Raising a lower bound with batches of operators: 5 electrons in 5 orbitals of the radical cation of isopentane

C₅H₁₂⁺, the radical cation of isopentane (SMILES CCC(C)C, with its heavy atoms numbered from the left). Bond lengths in Å: C3–H11 1.12; C5–H16 1.09; C5–H17 1.10. We keep 5 electrons in 5 localized ROHF/6-31G orbitals of the doublet, and freeze the other 36. Filled in the mean field: 1 = σ(C5–H17), 2 = σ(C5–H16). Half filled: 3 = σ(C3–H11). Empty: 4 = σ*(C5–H17), 5 = σ*(C5–H16).

Let a_p and b_p remove an up and a down electron from orbital p, and E_pq = a_p†a_q + b_p†b_q. Then H = Σ h_pq E_pq + ½ Σ (pq|rs) (E_pq E_rs − δ_qr E_ps) is defined by these rounded integrals, with h_pq = h_qp and (pq|rs) = (qp|rs) = (rs|pq). Any others are set to zero. That can drop small repulsion integrals. With that and the rounding, this H is only a model of the active space. Energies are in millihartree.
h11 = −2554, h22 = −2562, h33 = −1712, h44 = −1692, h55 = −1690, h12 = −153, h13 = −119, h14 = −200, h15 = −51, h23 = 61, h24 = −49, h25 = −192, h34 = −3, h45 = −14
(11|11) = 630, (11|22) = 407, (11|33) = 267, (11|44) = 607, (11|55) = 408, (22|22) = 668, (22|33) = 250, (22|44) = 416, (22|55) = 628, (33|33) = 397, (33|44) = 252, (33|55) = 243, (44|44) = 636, (44|55) = 418, (55|55) = 640
(12|12) = 21, (13|13) = 40, (14|14) = 145, (15|15) = 19, (23|23) = 11, (24|24) = 20, (25|25) = 156, (34|34) = 16, (35|35) = 5, (45|45) = 19
(11|12) = 28, (11|13) = 91, (11|14) = 8, (11|15) = 9, (11|23) = −9, (11|24) = 21, (11|25) = 93, (11|34) = −22, (11|35) = −3, (11|45) = 7, (22|12) = 32, (22|13) = 35, (22|14) = 93, (22|15) = 25, (22|23) = −52, (22|24) = 14, (22|25) = −2, (22|34) = 17, (22|35) = 7, (22|45) = 8, (33|12) = −9, (33|13) = −42, (33|14) = 18, (33|15) = −2, (33|23) = 18, (33|24) = −3, (33|25) = 26, (33|34) = 19, (33|35) = −9, (33|45) = −7, (44|12) = 24, (44|13) = 94, (44|14) = −14, (44|15) = 7, (44|23) = −15, (44|24) = 16, (44|25) = 99, (44|34) = −28, (44|35) = −5, (44|45) = 3, (55|12) = 24, (55|13) = 37, (55|14) = 97, (55|15) = 18, (55|23) = −49, (55|24) = 9, (55|25) = −20, (55|34) = 18, (55|35) = 10, (55|45) = 3
(12|13) = 10, (12|14) = 4, (12|15) = 18, (12|24) = 18, (12|25) = 6, (12|34) = −2, (12|35) = 3, (12|45) = 16, (13|14) = −14, (13|15) = 3, (13|23) = −8, (13|24) = 5, (13|25) = 14, (13|34) = −13, (13|35) = 2, (13|45) = 3, (14|15) = 3, (14|23) = −8, (14|25) = 41, (14|34) = 42, (14|35) = −3, (14|45) = −3, (15|24) = 15, (15|35) = 4, (15|45) = 17, (23|24) = 2, (23|25) = 6, (23|45) = 2, (24|25) = 3, (24|34) = −3, (24|35) = 3, (24|45) = 17, (25|34) = 8, (25|35) = −20, (25|45) = −3, (34|35) = −2, (34|45) = −3, (35|45) = 4

E₀ is the lowest energy of this finite-basis H for 5 electrons with total spin 1/2. ⟨H⟩ is linear in the moments γ_pq = ⟨E_pq⟩ and Γ(pq|rs) = ⟨E_pq E_rs⟩ − δ_qr γ_ps, the spin-free one- and two-electron reduced density matrices (RDMs). As H is real, we can take the state to be real, with γ_pq = γ_qp and Γ(pq|rs) = Γ(rs|pq) = Γ(qp|sr). Minimizing ⟨H⟩ over all values of the moments that meet a chosen set of necessary conditions is a semidefinite program, and gives a lower bound (the variational 2-RDM method, or bootstrap).

Our operators are the excitations E_pq, the triplet excitations M_pq = √6 b_p†a_q, the singlet pairs S_pq = b_q a_p + b_p a_q, the triplet pairs T_pq = √6 a_q a_p, the hole pairs S† and T†, and c_p = √2 a_p and c†. The square roots only clear fractions. Averaging a state over all directions of its spin leaves γ and Γ unchanged, so we always do so, for trial states too. Then γ and Γ determine the averages of our operators' products, through ⟨a_p†a_q⟩ = γ_pq/2, ⟨a_p†b_r†b_s a_q⟩ = [2Γ(pq|rs) + Γ(ps|rq)]/6 and ⟨a_p†a_r†a_s a_q⟩ = [Γ(pq|rs) − Γ(ps|rq)]/6, and the same with a and b exchanged.

The N-representability conditions that we impose are:
- Sum rules, two for the number of electrons and one for the total spin: Σ γ_pp = 5, Σ_r Γ(pq|rr) = 4γ_pq and Σ Γ(pq|qp) = −4.
- The square O†O has ⟨O†O⟩ ≥ 0 for every real combination O of the operators in a chosen basis, so that their moment matrix ⟨A†B⟩ is positive semidefinite. It has a block for each type of operator, and the constant 1 counts as type E. Complete blocks give the P (S, T), Q (S†, T†) and G (E, M) conditions.

For a cubic operator O, the three-body terms cancel in the anticommutator {O†, O} = O†O + OO†, which we take as its square. So ⟨{O†, O}⟩ ≥ 0 is one more condition on the same moments (Erdahl). Cubic operators in the basis get blocks of their own, with entries ⟨{A†, B}⟩. The blocks Ec and Ma hold the products E_pq c_r (spin 1/2) and M_pq a_r (spin 3/2), and if complete they give the T2 condition. Sc and Ta hold S_pq c_r (spin 1/2) and T_pq a_r (spin 3/2), and give T1. Not all are independent, as S_pq c_r + S_qr c_p + S_rp c_q = 0.

This H is small enough to diagonalize, so we do that first. To make a trial state, we take the main kets of the exact lowest state, and optimize and round their amplitudes. This trial state, which we don't normalize, gives an upper bound. In its kets, pq creates the singlet pair a_p†b_q† + a_q†b_p†, pp creates a_p†b_p†, and a lone p creates a_p†.
ψ = 1000|11 22 3⟩ − 90|11 55 3⟩ − 83|22 44 3⟩ + 27|22 44 1⟩ + 17|13 22 4⟩ − 13|11 55 2⟩ − 13|22 33 4⟩ + 12|12 45 3⟩ + 10|25 33 1⟩ − 8|11 44 3⟩ − 8|14 25 3⟩ + 8|44 55 3⟩ − 7|22 55 3⟩ + 6|14 22 3⟩ + 6|24 33 1⟩ + 5|11 33 5⟩ − 5|12 55 3⟩ − 5|22 33 1⟩ − 4|12 44 3⟩ − 4|14 33 2⟩ + 3|11 45 2⟩ − 3|44 55 1⟩ − 2|11 25 4⟩ − 2|11 44 2⟩ − 2|13 22 5⟩ + 2|22 55 1⟩ − |11 23 4⟩ − |13 55 4⟩ + |14 22 5⟩
Its energy is U ≈ −8108.267, and its correlation energy, counted from its first ket, is 31. The orbitals hold 1.98, 1.98, 1.00, 0.02 and 0.02 electrons. By the gap we mean U minus the lower bound, and by a gain or loss a rise or fall of the lower bound. We also use E₀ to judge our progress and decide when to stop.

We start with every linear and quadratic operator in the basis. The bound is then −8110.836.

For a large molecule, one solve for each operator is too slow, so here we add batches of up to 6. A candidate is an operator or small group that would give its block a negative eigenvalue at the minimizer, and its square is that of the lowest eigenvector. In each round we shortlist up to 80 candidates, by cheap estimates that use ψ. Choices are made before rounding, and ties or very near ties are broken arbitrarily. Gains, losses and computed bounds follow from the rounded gaps, so a very small gain or loss shows as zero. Moments, matrix entries, weights and other diagnostics are each rounded from unrounded values, so they can disagree in the last digits, or show as zero when small. Numbers are computed in floating point unless they are called proved. Proved bounds are rounded outwards, and the windows between them come from the printed numbers, as do percentages. By the minimizer we mean the optimal moments, taken near their analytic centre if they aren't unique.

If a square averages to −v at the minimizer, forcing it up to zero should raise the bound by about kv²/2, where k is its stiffness. A new operator often gains more than that, since it allows other squares too. One extra solve gives the stiffness of every square: 1/k = gᵀ(∇²Φ)⁻¹g, where g is the gradient of that average with respect to the independent moments, and Φ = −μ Σ log det is the interior-point solver's barrier, summed over the blocks and scalar inequalities, at the central path's point with μ = gap/200.

Candidates can overlap, if they push the minimizer the same way. With C_ij = g_iᵀ(∇²Φ)⁻¹g_j, the overlap of two is C_ij/√(C_ii C_jj), and a batch's joint estimate is the maximum of w·v − wᵀCw/2 over weights w ≥ 0. We fill batches in several ways: by violation per operator, by estimate per operator, by whatever adds most to the joint estimate per operator, and by estimate within each of the two most promising blocks, if that gives a full batch that is new. To offset the factors √6, we divide the violations in blocks Ma and Ta by 1.5 before comparing them. We then solve again for each batch and keep the best. The gains of single candidates and pairs are shown only for comparison, and the pairs are mostly those with the lowest and highest overlaps.

Round 1. The gap is 2.569.
The off-diagonal moments that lower the minimizer's energy most, relative to ψ, are Γ(11|13) = −0.008 (0.005 in ψ; coefficient 182 in ⟨H⟩, counting every term with this moment), Γ(13|22) = −0.020 (0.004 in ψ; coefficient 70 in ⟨H⟩), γ14 = −0.0024 (−0.0045 in ψ; coefficient −400 in ⟨H⟩) and Γ(13|34) = 0.061 (0.029 in ψ; coefficient −26 in ⟨H⟩).
The candidates in any of the batches:
add | lowest eigenvector of the enlarged matrix | eigenvalue −v | eigenvector's square in ψ | k | kv²/2 | gain
E15c2 | E15c2 | −0.0014 | 0.0010 | 6000 | 0.006 | 0.007
E32c5, E35c2 | 0.7 E32c5 − 0.7 E35c2 | −0.016 | 0.0024 | 380 | 0.049 | 0.037
M31a4 | M31a4 | −0.0051 | 0.0049 | 1600 | 0.021 | 0.016
M33a4, M41a4 | M41a4 + 0.04 M33a4 | −0.0042 | 0.0046 | 11000 | 0.10 | 0.089
M41a5, M52a5 | M52a5 − 0.2 M41a5 | −0.0028 | 0.00024 | 27000 | 0.11 | 0.116
M43a4 | M43a4 | −0.0074 | 0.0054 | 410 | 0.011 | 0.008
S14c2, S22c5 | 0.8 S22c5 − 0.5 S14c2 | −0.0021 | 0.00077 | 11000 | 0.024 | 0.030
S15c4, S24c5 | 0.8 S15c4 − 0.6 S24c5 | −0.0025 | 0.00087 | 10000 | 0.031 | 0.033
S23c5, S35c2 | 0.7 S23c5 − 0.7 S35c2 | −0.018 | 0.0014 | 390 | 0.063 | 0.046
T13a4 | T13a4 | −0.0089 | 0.0014 | 1500 | 0.059 | 0.042
Some pairs of them:
one | other | overlap | gain from both
E32c5, E35c2 | S23c5, S35c2 | 0.98 | 0.046
E32c5, E35c2 | T13a4 | 0.98 | 0.042
M31a4 | T13a4 | 0.91 | 0.042
S14c2, S22c5 | S15c4, S24c5 | −0.23 | 0.089
The batches:
filled by | candidates | sum of estimates | joint estimate | gain
most violated | S23c5, S35c2; E32c5, E35c2; T13a4; M43a4 | 0.182 | 0.064 | 0.046
highest estimates | T13a4; M41a5, M52a5; M33a4, M41a4; M31a4 | 0.290 | 0.25 | 0.347
best joint estimate | T13a4; M41a5, M52a5; M33a4, M41a4; E15c2 | 0.275 | 0.27 | 0.339
block Ma only | M41a5, M52a5; M33a4, M41a4; M31a4; M43a4 | 0.242 | 0.22 | 0.338
block Sc only | S23c5, S35c2; S15c4, S24c5; S14c2, S22c5 | 0.118 | 0.14 | 0.166
We keep M31a4, M33a4, M41a4, M41a5, M52a5 and T13a4.

The dual solution is a certificate: it writes ⟨H⟩ as the bound plus nonnegative terms, such as weighted squares. A term's slack is its value in ψ, so the slacks add up to the gap and show where the bound, or ψ, falls short. In a tight certificate, an operator's square can therefore have a large weight only if the operator nearly annihilates ψ. A certificate's split into squares isn't unique, so squares that we quote in different places can come from different splits.

Round 2. The gap is 2.222.
The candidates in any of the batches:
add | eigenvector | −v | in ψ | k | kv²/2 | gain
M23a4 | M41a4 − 0.2 M31a4 + 0.04 M33a4 − 0.014 M23a4 + … | −0.00060 | 0.0040 | 94000 | 0.017 | 0.034
M24a5 | M41a4 − 0.1 M31a4 + 0.04 M33a4 + 0.016 M24a5 + … | −0.0015 | 0.0032 | 100000 | 0.11 | 0.097
M33a5 | M52a5 − 0.2 M41a5 − 0.1 M31a4 − 0.03 M33a5 + … | −0.0023 | 0.0024 | 12000 | 0.032 | 0.061
M42a4 | 0.7 M41a4 − 0.7 M42a4 − 0.2 M41a5 + 0.06 M52a5 + … | −0.0021 | 0.0035 | 8600 | 0.019 | 0.022
M43a5 | 0.9 M52a5 + 0.3 M41a4 − 0.2 M31a4 − 0.07 M43a5 + … | −0.00024 | 0.00092 | 76000 | 0.002 | 0.005
M51a4 | 0.9 M51a4 − 0.4 M52a5 + 0.2 M41a5 − 0.2 M41a4 + … | −0.0049 | 0.0053 | 2800 | 0.034 | 0.081
M52a4 | M41a4 − 0.2 M52a4 − 0.2 M52a5 − 0.1 M31a4 + … | −0.0033 | 0.0030 | 35000 | 0.19 | 0.226
S11c5, S12c4 | S12c4 + 0.2 S11c5 | −0.0025 | 0.0024 | 5000 | 0.016 | 0.016
S15c4, S24c5 | 0.8 S24c5 − 0.6 S15c4 | −0.0024 | 0.00076 | 9500 | 0.027 | 0.029
S23c5, S33c5, S35c2 | 0.7 S35c2 − 0.6 S33c5 − 0.5 S23c5 | −0.0076 | 0.0027 | 540 | 0.016 | 0.012
S44c2, S55c2 | S55c2 − 0.2 S44c2 | −0.0041 | 0.0026 | 8800 | 0.074 | 0.064
T12a4 | 0.7 T13a4 − 0.7 T12a4 | −0.0051 | 0.0016 | 2800 | 0.036 | 0.026
Some pairs of them:
one | other | overlap | gain from both
M24a5 | M52a4 | 0.77 | 0.232
S11c5, S12c4 | S15c4, S24c5 | −0.28 | 0.074
S15c4, S24c5 | T12a4 | −0.19 | 0.067
S23c5, S33c5, S35c2 | T12a4 | 0.58 | 0.026
The batches:
filled by | candidates | sum of estimates | joint estimate | gain
most violated | T12a4; M51a4; S23c5, S33c5, S35c2; M52a4 | 0.276 | 0.23 | 0.284
highest estimates | M52a4; M24a5; S44c2, S55c2; T12a4; M33a5 | 0.442 | 0.31 | 0.331
best joint estimate | M52a4; S44c2, S55c2; M42a4; T12a4; M43a5 | 0.321 | 0.35 | 0.375
block Ma only | M52a4; M24a5; M33a5; M51a4; M42a4; M23a4 | 0.402 | 0.25 | 0.446
block Sc only | S44c2, S55c2; S15c4, S24c5; S11c5, S12c4 | 0.117 | 0.12 | 0.154
We keep M23a4, M24a5, M33a5, M42a4, M51a4 and M52a4.

Round 3. The gap is 1.776.
Slack in each block or other part of the certificate, leaving out any that rounds to zero: E 0.74, M 0.31, S 0.14, S† 0.19, T 0.05, T† 0.07, Ma 0.27, Ta 0.01.
Off the diagonal, the energy is lowered most by Γ(11|13) = −0.005 (0.005 in ψ; coefficient 182 in ⟨H⟩), Γ(13|22) = −0.018 (0.004 in ψ; coefficient 70 in ⟨H⟩) and Γ(11|25) = −0.004 (0.000 in ψ; coefficient 186 in ⟨H⟩).
The candidates in any of the batches:
add | eigenvector | −v | in ψ | k | kv²/2 | gain
E15c2 | E15c2 | −0.0032 | 0.0010 | 5700 | 0.029 | 0.027
M11a2 | 0.7 M11a2 + 0.7 M52a5 + 0.2 M42a4 − 0.2 M41a4 + … | −0.0022 | 0.0024 | 11000 | 0.027 | 0.033
M13a4 | M41a4 − 0.2 M51a4 − 0.1 M31a4 + 0.017 M13a4 + … | −0.00084 | 0.0020 | 75000 | 0.026 | 0.047
M21a2 | 0.8 M21a2 − 0.4 M52a5 − 0.4 M41a4 + 0.1 M31a4 + … | −0.0026 | 0.0017 | 7400 | 0.025 | 0.028
M42a5 | 0.6 M42a5 + 0.5 M42a4 − 0.4 M52a5 − 0.3 M41a4 + … | −0.0017 | 0.0020 | 11000 | 0.016 | 0.047
M43a4 | 0.7 M42a4 − 0.5 M43a4 − 0.4 M41a4 − 0.2 M31a4 + … | −0.0031 | 0.0029 | 4000 | 0.019 | 0.041
M51a5 | 0.7 M52a5 + 0.5 M51a5 − 0.3 M51a4 − 0.2 M42a4 + … | −0.0010 | 0.0017 | 27000 | 0.014 | 0.028
M53a4 | 0.8 M51a4 + 0.3 M42a4 + 0.3 M53a4 + 0.2 M41a5 + … | −0.0031 | 0.0046 | 3200 | 0.015 | 0.037
S14c5, S24c5 | 0.9 S24c5 + 0.5 S14c5 | −0.0036 | 0.0014 | 7200 | 0.047 | 0.047
S14c5, S45c1 | 0.8 S14c5 + 0.6 S45c1 | −0.0022 | 0.00064 | 31000 | 0.075 | 0.073
S15c4 | S15c4 | −0.0042 | 0.0013 | 7600 | 0.067 | 0.064
S33c1, S33c2, S35c2 | 0.7 S33c2 − 0.6 S33c1 − 0.4 S35c2 | −0.012 | 0.0043 | 910 | 0.066 | 0.054
S33c1, S44c3 | S33c1 − 0.03 S44c3 | −0.0067 | 0.0017 | 590 | 0.013 | 0.012
S33c2 | S33c2 | −0.0068 | 0.0038 | 580 | 0.013 | 0.015
T24a5 | 0.8 T24a5 − 0.6 T13a4 | −0.0046 | 0.00066 | 2800 | 0.030 | 0.030
Some pairs of them:
one | other | overlap | gain from both
M42a5 | S14c5, S24c5 | −0.57 | 0.164
S14c5, S24c5 | S33c2 | 0.01 | 0.058
S14c5, S45c1 | S15c4 | 0.98 | 0.073
S14c5, S45c1 | S33c2 | 0.74 | 0.073
The batches:
filled by | candidates | sum of estimates | joint estimate | gain
most violated | S33c2; S15c4; S33c1, S44c3; E15c2; T24a5 | 0.152 | 0.10 | 0.099
highest estimates | S15c4; S14c5, S45c1; T24a5; E15c2; M13a4 | 0.227 | 0.13 | 0.140
best joint estimate | S15c4; T24a5; M51a5; S14c5, S24c5; M42a5 | 0.174 | 0.22 | 0.258
block Sc only | S15c4; S14c5, S45c1; S33c1, S33c2, S35c2 | 0.208 | 0.10 | 0.098
block Ma only | M13a4; M11a2; M21a2; M43a4; M42a5; M53a4 | 0.128 | 0.082 | 0.262
We keep M11a2, M13a4, M21a2, M42a5, M43a4 and M53a4.

Round 4. The gap is 1.514.
The candidates in any of the batches:
add | eigenvector | −v | in ψ | k | kv²/2 | gain
M11a3 | 0.8 M11a3 − 0.4 M11a2 + 0.3 M51a4 − 0.2 M41a4 + … | −0.0054 | 0.0057 | 1100 | 0.016 | 0.045
M11a3, M12a5 | 0.7 M11a3 + 0.6 M12a5 − 0.3 M11a2 + 0.2 M21a2 + … | −0.0081 | 0.0043 | 1500 | 0.049 | 0.087
M11a5, M12a4, M22a5 | 0.6 M22a5 − 0.6 M11a5 − 0.3 M12a4 − 0.2 M42a4 + … | −0.0047 | 0.0028 | 6300 | 0.070 | 0.088
M22a3 | 0.7 M22a3 − 0.4 M42a4 + 0.3 M11a2 + 0.3 M43a4 + … | −0.0033 | 0.0034 | 770 | 0.004 | 0.027
M44a5 | 0.5 M44a5 − 0.4 M52a5 + 0.4 M42a4 + 0.3 M42a5 + … | −0.0017 | 0.0017 | 5900 | 0.009 | 0.016
S24c5 | S24c5 | −0.0026 | 0.00082 | 14000 | 0.047 | 0.044
S25c4, S45c2 | 0.7 S25c4 + 0.7 S45c2 | −0.0013 | 0.00040 | 56000 | 0.047 | 0.044
S33c1 | S33c1 | −0.0080 | 0.0046 | 1100 | 0.035 | 0.036
S33c1, S33c2, S35c2 | 0.7 S33c1 − 0.5 S33c2 + 0.5 S35c2 | −0.013 | 0.0042 | 1300 | 0.11 | 0.104
S33c2 | S33c2 | −0.0049 | 0.0038 | 690 | 0.008 | 0.011
T23a5 | 0.8 T13a4 + 0.6 T23a5 | −0.0012 | 0.00034 | 35000 | 0.025 | 0.044
T24a5 | 0.8 T24a5 − 0.5 T13a4 | −0.0059 | 0.00057 | 3200 | 0.056 | 0.068
Some pairs of them:
one | other | overlap | gain from both
S24c5 | S25c4, S45c2 | 1.00 | 0.044
S24c5 | S33c1 | 0.77 | 0.047
S33c2 | T23a5 | −0.27 | 0.080
The batches:
filled by | candidates | sum of estimates | joint estimate | gain
most violated | S33c1; S33c2; T24a5; M11a3; S24c5; M22a3 | 0.166 | 0.10 | 0.182
highest estimates | T24a5; S24c5; S33c1, S33c2, S35c2; T23a5 | 0.238 | 0.17 | 0.249
best joint estimate | T24a5; S24c5; S33c1, S33c2, S35c2; T23a5 | 0.238 | 0.17 | 0.249
block Sc only | S24c5; S33c1, S33c2, S35c2; S25c4, S45c2 | 0.204 | 0.13 | 0.122
block Ma only | M11a3, M12a5; M11a5, M12a4, M22a5; M44a5 | 0.128 | 0.10 | 0.204
We keep S24c5, S33c1, S33c2, S35c2, T23a5 and T24a5. The new certificate has S33c1 in the square of S33c1 − 0.87 S33c2 + 0.23 S35c2 − 0.14 S24c5, with weight 8.6.

Round 5. The gap is 1.265.
Slack by part: E 0.46, M 0.10, S 0.09, S† 0.12, T 0.03, T† 0.02, Ma 0.33, Sc 0.08, Ta 0.04.
Terms with most slack, taking at most one from each block: the square of M41a4 − 0.65 M42a5 − 0.37 M42a4 − 0.29 M51a4 + … with weight 80 has 0.21; the square of E14 − 0.56 E44 − 0.55 E11 + 0.78 + … with weight 217 has 0.20; the square of S33c1 − 0.87 S33c2 + 0.24 S35c2 − 0.1 S24c5 with weight 8.6 has 0.07.
The candidates in any of the batches:
add | eigenvector | −v | in ψ | k | kv²/2 | gain
M11a3 | 0.7 M11a3 − 0.6 M11a2 − 0.2 M21a2 − 0.2 M41a4 + … | −0.0056 | 0.0050 | 1500 | 0.024 | 0.060
M12a3 | 0.8 M52a5 + 0.4 M11a2 − 0.3 M42a5 − 0.1 M12a3 + … | −0.00061 | 0.0010 | 24000 | 0.004 | 0.014
M12a5 | 0.7 M12a5 − 0.5 M11a2 + 0.4 M21a2 − 0.2 M31a4 + … | −0.0027 | 0.0023 | 2200 | 0.008 | 0.011
M21a4 | 0.6 M21a4 − 0.6 M31a4 + 0.4 M41a4 − 0.2 M11a2 + … | −0.0030 | 0.0026 | 3100 | 0.014 | 0.030
M22a3 | 0.7 M11a2 + 0.6 M22a3 + 0.3 M21a2 − 0.2 M42a5 + … | −0.0037 | 0.0038 | 1600 | 0.011 | 0.038
M23a5 | 0.6 M21a2 + 0.5 M11a2 − 0.4 M42a5 + 0.016 M23a5 + … | −0.00060 | 0.0020 | 44000 | 0.008 | 0.022
M32a4 | 0.8 M41a4 − 0.3 M21a2 − 0.3 M52a5 − 0.1 M32a4 + … | −0.00091 | 0.0017 | 25000 | 0.010 | 0.020
M54a5 | 0.7 M54a5 + 0.6 M31a4 − 0.4 M51a4 − 0.1 M21a2 + … | −0.0029 | 0.0023 | 2000 | 0.008 | 0.010
S11c4 | 0.7 S24c5 − 0.5 S33c1 − 0.5 S11c4 + 0.2 S33c2 + … | −0.0016 | 0.0013 | 16000 | 0.020 | 0.027
S13c4, S15c4, S24c1 | 0.6 S24c1 − 0.5 S15c4 − 0.4 S13c4 + 0.4 S33c1 + … | −0.0042 | 0.0019 | 3100 | 0.027 | 0.035
S13c5 | 0.8 S24c5 − 0.4 S33c2 + 0.4 S33c1 + 0.2 S13c5 + … | −0.0020 | 0.0023 | 8300 | 0.017 | 0.020
S15c2 | 0.7 S15c2 + 0.5 S33c2 + 0.4 S35c2 − 0.1 S33c1 + … | −0.0025 | 0.0014 | 1300 | 0.004 | 0.005
S24c1 | 0.7 S33c1 + 0.6 S24c1 + 0.2 S24c5 − 0.1 S33c2 + … | −0.0023 | 0.0023 | 2100 | 0.006 | 0.010
S44c3 | S33c1 − 0.3 S33c2 − 0.05 S35c2 − 0.03 S44c3 + … | −0.0034 | 0.0020 | 5800 | 0.034 | 0.052
T12a5 | 0.7 T23a5 + 0.6 T12a5 + 0.3 T13a4 − 0.06 T24a5 | −0.0032 | 0.00090 | 2400 | 0.012 | 0.018
T14a5 | 0.7 T14a5 + 0.5 T23a5 + 0.5 T24a5 + 0.3 T13a4 | −0.0021 | 0.00086 | 4300 | 0.009 | 0.020
Some pairs of them:
one | other | overlap | gain from both
M11a3 | M22a3 | 0.60 | 0.076
M12a3 | M22a3 | −0.27 | 0.053
M12a3 | M54a5 | 0.59 | 0.015
M12a3 | T14a5 | −0.06 | 0.039
The batches:
filled by | candidates | sum of estimates | joint estimate | gain
most violated | M11a3; S44c3; M22a3; S15c2; S24c1; T12a5 | 0.091 | 0.063 | 0.140
highest estimates | S44c3; M11a3; S11c4; S13c5; M21a4; T12a5 | 0.121 | 0.081 | 0.174
best joint estimate | S44c3; M11a3; M23a5; M12a3; T14a5; S13c5 | 0.096 | 0.10 | 0.176
block Sc only | S44c3; S11c4; S13c5; S13c4, S15c4, S24c1 | 0.098 | 0.059 | 0.127
block Ma only | M11a3; M21a4; M22a3; M32a4; M12a5; M54a5 | 0.075 | 0.043 | 0.147
We keep M11a3, M12a3, M23a5, S13c5, S44c3 and T14a5.

Round 6. The gap is 1.089.
The candidates in any of the batches:
add | eigenvector | −v | in ψ | k | kv²/2 | gain
M12a5, M51a5 | 0.7 M12a5 − 0.6 M51a5 + 0.3 M21a2 − 0.2 M52a4 + … | −0.0037 | 0.0016 | 3600 | 0.025 | 0.037
M21a4 | 0.6 M41a4 + 0.6 M21a4 − 0.4 M42a4 − 0.3 M11a2 + … | −0.0016 | 0.0018 | 11000 | 0.014 | 0.038
M22a5 | 0.8 M52a5 + 0.4 M22a5 − 0.3 M42a4 − 0.2 M41a5 + … | −0.00058 | 0.0011 | 31000 | 0.005 | 0.014
M43a5 | 0.9 M42a5 + 0.2 M42a4 + 0.2 M43a4 − 0.1 M43a5 + … | −0.00087 | 0.0014 | 13000 | 0.005 | 0.008
M44a5 | 0.6 M52a5 − 0.5 M44a5 − 0.4 M42a4 − 0.4 M42a5 + … | −0.0012 | 0.0016 | 7900 | 0.006 | 0.011
S11c4 | 0.8 S24c5 − 0.5 S11c4 − 0.3 S33c1 + 0.1 S13c5 + … | −0.0014 | 0.0010 | 14000 | 0.014 | 0.013
S13c4 | 0.8 S33c1 − 0.5 S13c4 − 0.2 S33c2 − 0.1 S24c5 + … | −0.0020 | 0.0020 | 3800 | 0.008 | 0.017
S22c5, S23c5 | 0.6 S22c5 + 0.6 S35c2 − 0.5 S23c5 − 0.1 S33c2 + … | −0.0031 | 0.0014 | 1600 | 0.008 | 0.013
S23c4 | 0.8 S33c1 − 0.4 S33c2 + 0.3 S24c5 + 0.2 S23c4 + … | −0.00093 | 0.0018 | 16000 | 0.007 | 0.013
S24c1 | 0.6 S33c1 + 0.6 S24c1 + 0.6 S24c5 − 0.1 S35c2 + … | −0.0011 | 0.0010 | 3700 | 0.002 | 0.002
S33c5 | 0.6 S33c1 − 0.5 S33c5 + 0.4 S35c2 − 0.3 S33c2 + … | −0.0026 | 0.0018 | 3300 | 0.011 | 0.018
S34c1 | 0.8 S34c1 + 0.5 S33c1 + 0.2 S35c2 − 0.1 S33c2 + … | −0.0040 | 0.0027 | 1900 | 0.015 | 0.017
T12a5 | 0.6 T13a4 + 0.5 T23a5 + 0.5 T12a5 + 0.1 T14a5 + … | −0.0013 | 0.00054 | 11000 | 0.009 | 0.015
Some pairs of them:
one | other | overlap | gain from both
M12a5, M51a5 | S11c4 | 0.65 | 0.039
M12a5, M51a5 | S33c5 | −0.22 | 0.059
S13c4 | S22c5, S23c5 | 0.04 | 0.036
S13c4 | S23c4 | 0.44 | 0.026
The batches:
filled by | candidates | sum of estimates | joint estimate | gain
most violated | S34c1; S33c5; S13c4; S22c5, S23c5; S11c4 | 0.056 | 0.048 | 0.103
highest estimates | S34c1; M21a4; S11c4; M12a5, M51a5; S33c5 | 0.079 | 0.071 | 0.114
best joint estimate | S34c1; S33c5; M12a5, M51a5; T12a5; M21a4 | 0.074 | 0.089 | 0.118
block Sc only | S34c1; S11c4; S33c5; S13c4; S23c4; S24c1 | 0.057 | 0.050 | 0.097
block Ma only | M21a4; M12a5, M51a5; M44a5; M22a5; M43a5 | 0.055 | 0.048 | 0.095
We keep M12a5, M21a4, M51a5, S33c5, S34c1 and T12a5. The new certificate has M51a5 in the square of M51a5 + 0.71 M52a5 − 0.4 M12a5 + 0.22 M52a4 + …, with weight 19, and its cross terms with M51a5 supply 8.6 of the coefficient 32 of Γ(12|54) in ⟨H⟩.

Round 7. The gap is 0.971.
The candidates in any of the batches:
add | eigenvector | −v | in ψ | k | kv²/2 | gain
M11a5, M22a4, M32a4 | 0.6 M12a5 − 0.4 M42a4 + 0.3 M21a2 − 0.3 M22a4 + … | −0.0017 | 0.0018 | 9300 | 0.013 | 0.034
M13a5 | 0.7 M11a2 + 0.5 M42a4 + 0.3 M21a2 + 0.013 M13a5 + … | −0.00048 | 0.0021 | 37000 | 0.004 | 0.010
M14a5 | 0.8 M42a5 − 0.3 M51a5 + 0.3 M42a4 + 0.01 M14a5 + … | −0.00035 | 0.00094 | 58000 | 0.004 | 0.013
M22a5 | 0.6 M52a5 − 0.4 M42a5 + 0.3 M22a5 + 0.3 M41a4 + … | −0.00036 | 0.00076 | 59000 | 0.004 | 0.013
M54a5 | 0.5 M54a5 − 0.5 M12a5 − 0.4 M42a5 − 0.3 M52a5 + … | −0.00072 | 0.0011 | 26000 | 0.007 | 0.013
S11c3 | 0.9 S34c1 + 0.3 S35c2 − 0.2 S33c1 + 0.018 S11c3 + … | −0.0010 | 0.0016 | 3100 | 0.002 | 0.002
S13c4 | 0.8 S33c1 − 0.5 S13c4 + 0.2 S24c5 − 0.1 S35c2 + … | −0.0010 | 0.0019 | 6000 | 0.003 | 0.009
S22c5 | 0.7 S22c5 + 0.5 S34c1 + 0.4 S35c2 − 0.3 S33c1 + … | −0.00064 | 0.00084 | 5600 | 0.001 | 0.003
S23c5 | 0.7 S23c5 + 0.6 S24c5 + 0.3 S33c5 − 0.2 S35c2 + … | −0.0032 | 0.0013 | 1400 | 0.007 | 0.011
S25c3 | 0.6 S35c2 − 0.6 S24c5 + 0.5 S25c3 − 0.2 S33c5 + … | −0.0019 | 0.00078 | 4300 | 0.008 | 0.011
S34c2, S35c1 | 0.5 S33c1 − 0.5 S33c2 + 0.4 S34c1 + 0.4 S35c2 + … | −0.0020 | 0.0032 | 2600 | 0.005 | 0.013
T12a4, T13a5, T23a4 | 0.6 T14a5 + 0.5 T24a5 + 0.4 T12a5 + 0.3 T12a4 + … | −0.0022 | 0.00074 | 8500 | 0.021 | 0.034
Some pairs of them:
one | other | overlap | gain from both
M11a5, M22a4, M32a4 | M54a5 | 0.44 | 0.042
S11c3 | S13c4 | −0.41 | 0.020
S22c5 | S23c5 | −0.41 | 0.020
S23c5 | S25c3 | 0.98 | 0.011
The batches:
filled by | candidates | sum of estimates | joint estimate | gain
most violated | S23c5; S25c3; S11c3; S34c2, S35c1; S13c4 | 0.025 | 0.019 | 0.051
highest estimates | S25c3; S23c5; M54a5; T12a4, T13a5, T23a4 | 0.043 | 0.029 | 0.056
best joint estimate | S25c3; T12a4, T13a5, T23a4; S22c5; M14a5 | 0.034 | 0.034 | 0.063
block Ma only | M54a5; M11a5, M22a4, M32a4; M13a5; M22a5 | 0.028 | 0.021 | 0.065
We keep M11a5, M13a5, M22a4, M22a5, M32a4 and M54a5.

Round 8. The gap is 0.906.
Slack by part: E 0.35, M 0.07, S 0.04, S† 0.03, T 0.01, Ma 0.31, Sc 0.06, Ta 0.04.
The candidates in any of the batches:
add | eigenvector | −v | in ψ | k | kv²/2 | gain
M14a5 | 0.7 M42a5 − 0.4 M54a5 − 0.3 M52a5 + 0.009 M14a5 + … | −0.00026 | 0.00060 | 94000 | 0.003 | 0.010
M21a3 | 0.6 M21a4 + 0.3 M21a2 + 0.3 M22a4 − 0.1 M21a3 + … | −0.00062 | 0.0012 | 24000 | 0.005 | 0.009
M31a5 | 0.7 M52a5 − 0.4 M41a4 + 0.3 M21a4 − 0.1 M31a5 + … | −0.00028 | 0.0012 | 74000 | 0.003 | 0.010
M32a5 | 0.6 M52a5 − 0.6 M32a5 − 0.3 M51a5 − 0.2 M22a5 + … | −0.0012 | 0.0015 | 4900 | 0.004 | 0.006
M43a5 | 0.7 M42a5 + 0.5 M12a5 − 0.2 M54a5 − 0.1 M43a5 + … | −0.00051 | 0.00076 | 42000 | 0.005 | 0.012
M53a5 | 0.6 M53a5 − 0.5 M42a5 + 0.3 M52a5 + 0.3 M43a4 + … | −0.0012 | 0.0014 | 3200 | 0.002 | 0.012
S11c3 | 0.9 S34c1 + 0.3 S35c2 − 0.1 S24c5 + 0.016 S11c3 + … | −0.00090 | 0.0017 | 3700 | 0.001 | 0.003
S12c4 | 0.7 S33c1 + 0.5 S34c1 − 0.3 S33c2 − 0.2 S12c4 + … | −0.00024 | 0.0022 | 40000 | 0.001 | 0.004
S13c4 | 0.8 S33c1 − 0.5 S13c4 − 0.2 S33c2 + 0.1 S34c1 + … | −0.00087 | 0.0022 | 7500 | 0.003 | 0.008
S14c2, S22c5 | 0.7 S22c5 − 0.4 S14c2 + 0.4 S33c2 − 0.3 S33c1 + … | −0.0021 | 0.00044 | 10000 | 0.022 | 0.036
S14c3 | 0.8 S33c1 + 0.4 S14c3 + 0.2 S34c1 − 0.2 S33c2 + … | −0.00072 | 0.0015 | 12000 | 0.003 | 0.008
S22c5 | 0.7 S22c5 + 0.4 S34c1 + 0.4 S35c2 − 0.3 S33c1 + … | −0.0011 | 0.00085 | 4200 | 0.003 | 0.003
S23c4 | 0.8 S33c1 − 0.4 S33c2 − 0.3 S33c5 + 0.2 S23c4 + … | −0.00091 | 0.0016 | 14000 | 0.006 | 0.015
S23c5 | 0.7 S23c5 + 0.4 S33c5 + 0.4 S24c5 + 0.3 S33c2 + … | −0.0017 | 0.0013 | 1900 | 0.003 | 0.005
S25c3 | 0.6 S35c2 + 0.5 S25c3 + 0.4 S33c1 − 0.3 S33c5 + … | −0.0010 | 0.00087 | 6200 | 0.003 | 0.005
S34c2 | 0.7 S33c1 − 0.5 S33c2 + 0.4 S35c2 − 0.2 S34c2 + … | −0.00070 | 0.0023 | 14000 | 0.003 | 0.009
T12a3 | 0.7 T23a5 + 0.6 T13a4 + 0.2 T24a5 − 0.007 T12a3 + … | −0.00012 | 0.00037 | 430000 | 0.003 | 0.007
T13a5, T23a4 | 0.7 T24a5 + 0.7 T14a5 + 0.2 T12a5 − 0.2 T13a5 + … | −0.0010 | 0.00080 | 19000 | 0.010 | 0.012
Some pairs of them:
one | other | overlap | gain from both
M14a5 | M32a5 | 0.03 | 0.017
S11c3 | S13c4 | −0.49 | 0.023
S13c4 | S14c3 | 0.75 | 0.008
S23c5 | S25c3 | 0.97 | 0.005
The batches:
filled by | candidates | sum of estimates | joint estimate | gain
most violated | S23c5; S22c5; S25c3; S23c4; S11c3; S13c4 | 0.019 | 0.017 | 0.056
highest estimates | S14c2, S22c5; S23c4; M43a5; T13a5, T23a4 | 0.043 | 0.039 | 0.069
best joint estimate | S14c2, S22c5; S23c5; M43a5; S12c4; T12a3 | 0.034 | 0.042 | 0.077
block Sc only | S14c2, S22c5; S23c4; S34c2; S25c3; S14c3 | 0.037 | 0.031 | 0.085
block Ma only | M43a5; M21a3; M32a5; M14a5; M31a5; M53a5 | 0.022 | 0.016 | 0.075
We keep S14c2, S14c3, S22c5, S23c4, S25c3 and S34c2. Since S34c2 takes an electron from the nearly empty σ*(C5–H17), and its adjoint puts an electron into the nearly full σ(C5–H16), both nearly annihilate ψ, and its square averages to only 0.033 there. The new certificate has S34c2 in the square of S22c5 − 0.63 S14c2 + 0.42 S35c2 + 0.1 S25c3 − 0.08 S34c2 + …, with weight 24, and its cross terms with S34c2 supply −2.7 of the coefficient −4 of Γ(34|53) in ⟨H⟩.

With 48 operators added, the bound is −8109.088 and the gap is 0.821. We stop here to keep the program small.

To judge what completing one block would gain, we can add up kv²/2 over the negative eigenvectors that it would have at the last minimizer:
block | lowest eigenvalue | Σ kv²/2 | gain
Ec | −0.0052 | 0.69 | 0.621
Ma | −0.0027 | 0.10 | 0.175
Sc | −0.0059 | 0.20 | 0.449
Ta | −0.0012 | 0.013 | 0.028
Completing every cubic block would leave a gap of 0.182.

The sum-of-squares certificate for the conditions that we chose, rounded to rational numbers and verified in exact arithmetic, proves E₀ ≥ −8109.088. These are some of its main squares:
weight | operator | slack
429 | E25 + 0.15 E44 + 0.14 E11 − 0.36 + … | 0.09
396 | E14 + 0.13 E55 + 0.12 E34 + 0.12 E22 + … | 0.09
149 | S55 + 0.24 S44 − 0.2 S45 + 0.09 S22 + … | 0.01
55 | M14 + 0.58 M25 + 0.31 M24 − 0.09 M41 + … | 0.04
93 | M41a4 − 0.62 M42a5 − 0.29 M42a4 − 0.2 M52a4 + … | 0.14
67 | M52a5 − 0.2 M41a5 + 0.2 M22a5 + 0.17 M21a4 + … | 0.03
To see why S55 and S22 go together, note that S55|11 55 3⟩ = S22|11 22 3⟩. These kets have amplitudes −90 and 1000 in ψ, so they cancel in S55 + 0.09 S22. Its square averages to 0.0011 in ψ, against 0.033 for S55 alone.
Note that M14|22 44 3⟩ = −M41|11 22 3⟩. These kets have amplitudes −83 and 1000 in ψ, so they cancel in M14 − 0.083 M41. Its square averages to 0.0046 in ψ, against 0.046 for M14 alone.
Since M41a5 takes an electron from the nearly empty σ*(C5–H16), and its adjoint puts an electron into the nearly full σ(C5–H17), both nearly annihilate ψ, and its square averages to only 0.094 there.

With the trial state, we have proved −8109.088 ≤ E₀ ≤ −8108.266, a window of 0.822, or 2.7% of ψ's correlation energy. Our earlier diagonalization gave E₀ ≈ −8108.322, so the lower bound is off by 0.766 and the upper by 0.056.